Moments of a positive wave function for a sextic potential on the line

(a) A particle on the line has H = −d²/dx² + V with V = x⁶/4 + x⁴ − 2x² (ħ²/2m = 1). E₀ is its lowest energy among odd states. Enclose E₀ by the method of Handy and Bessis, with no trial state.
(b) As in (a), with V = x⁶ + 2x⁴ − 2x².

Bounds are rounded outwards (lower ones down, upper ones up). Gaps and percentages come from the rounded numbers as printed.

(a) Writing ψ = xf(|x|) makes f a radial function in 3 dimensions, with ∇²f = f″ + 2f′/x and weight x². Below, x stands for |x|.

The lowest eigenfunction f is positive, so μₙ = (x²ⁿ e^(−x⁴/8 − x²/2), f) are moments of a positive measure; set μ₀ = 1. Moving H onto the test function gives Eμₙ = (H(x²ⁿ e^(−x⁴/8 − x²/2)), f), which fixes each next moment.

Eμ₀ = 3μ₀ − μ₁/2 gives μ₁ = 6 − 2E. Now μ₁ ≥ 0, that is E ≤ 3.

Eμ₁ = −6μ₀ + 7μ₁ + 3μ₂/2 gives μ₂ = (−4E² + 40E − 72)/3. By Cauchy–Schwarz, μ₀μ₂ − μ₁² ≥ 0, that is −4E² + 28E − 45 ≥ 0. Its real zeros are near 2.50000 and 4.50. It is negative for E ≤ 2.499, so E₀ > 2.499.

Eμ₂ = −20μ₁ + 11μ₂ + 7μ₃/2 gives μ₃ = (−8E³ + 168E² − 1264E + 2304)/21. By Cauchy–Schwarz, μ₁μ₃ − μ₂² ≥ 0, that is −4E⁴ + 68E³ − 289E² + 234E + 324 ≥ 0. Its real zeros are near −0.692, 2.549334, 4.19 and 11.0. It is negative on [2.5494, 3], so E₀ < 2.5494.

Eμ₃ = −42μ₂ + 15μ₃ + 11μ₄/2 gives μ₄ = (−16E⁴ + 576E³ − 9920E² + 66048E − 111456)/231. By Cauchy–Schwarz, μ₂μ₄ − μ₃² ≥ 0, that is −4E⁶ + 140E⁵ − 1341E⁴ + 2500E³ + 8182E² − 6660E − 34668 ≥ 0. Its real zeros are near 2.536334, 4.64, 10.9 and 20.1. It is negative on [2.499, 2.5363], so E₀ > 2.5363.

So 2.5363 ≤ E₀ ≤ 2.5494, a gap of 0.39% of the height above the bottom of the well (3.37). Numerically (uncertified) E₀ ≈ 2.53958. On the same scale the lower bounds 2.4990 and 2.5363 miss it by 1.2% and 0.097%, and the upper bounds 3.0000 and 2.5494 by 14% and 0.29%.

(b) The lowest eigenfunction f is positive, so μₙ = (x²ⁿ e^(−x⁴/4 − x²/2), f) are moments of a positive measure; set μ₀ = 1. Moving H onto the test function gives Eμₙ = (H(x²ⁿ e^(−x⁴/4 − x²/2)), f), which fixes each next moment.

Eμ₀ = 3μ₀ + 2μ₁ gives μ₁ = (E − 3)/2. Now μ₁ ≥ 0, that is E ≥ 3.

Eμ₁ = −6μ₀ + 7μ₁ + 6μ₂ gives μ₂ = (E² − 10E + 33)/12. By Cauchy–Schwarz, μ₀μ₂ − μ₁² ≥ 0, that is −E² + 4E + 3 ≥ 0. Its real zeros are near −0.646 and 4.6458. It is negative for E ≥ 4.65, so E₀ < 4.65.

Eμ₂ = −20μ₁ + 11μ₂ + 10μ₃ gives μ₃ = (E³ − 21E² + 263E − 723)/120. By Cauchy–Schwarz, μ₁μ₃ − μ₂² ≥ 0, that is −E⁴ + 14E³ + 74E² − 618E + 531 ≥ 0. Its real zeros are near −7.61, 1.00, 4.2723 and 16.3. It is negative on [3, 4.27], so E₀ > 4.27.

Eμ₃ = −42μ₂ + 15μ₃ + 14μ₄ gives μ₄ = (E⁴ − 36E³ + 998E² − 8868E + 24705)/1680. By Cauchy–Schwarz, μ₂μ₄ − μ₃² ≥ 0, that is −E⁶ + 32E⁵ + 93E⁴ − 6368E³ + 17425E² − 18192E + 208611 ≥ 0. Its real zeros are near −14.0, 4.42495, 15.0 and 28.0. It is negative on [4.425, 4.65], so E₀ < 4.425.

So 4.270 ≤ E₀ ≤ 4.425, a gap of 3.2% of the height above the bottom of the well (4.79). Numerically (uncertified) E₀ ≈ 4.3730. On the same scale the lower bounds 3.000 and 4.270 miss it by 29% and 2.2%, and the upper bounds 4.650 and 4.425 by 5.8% and 1.1%.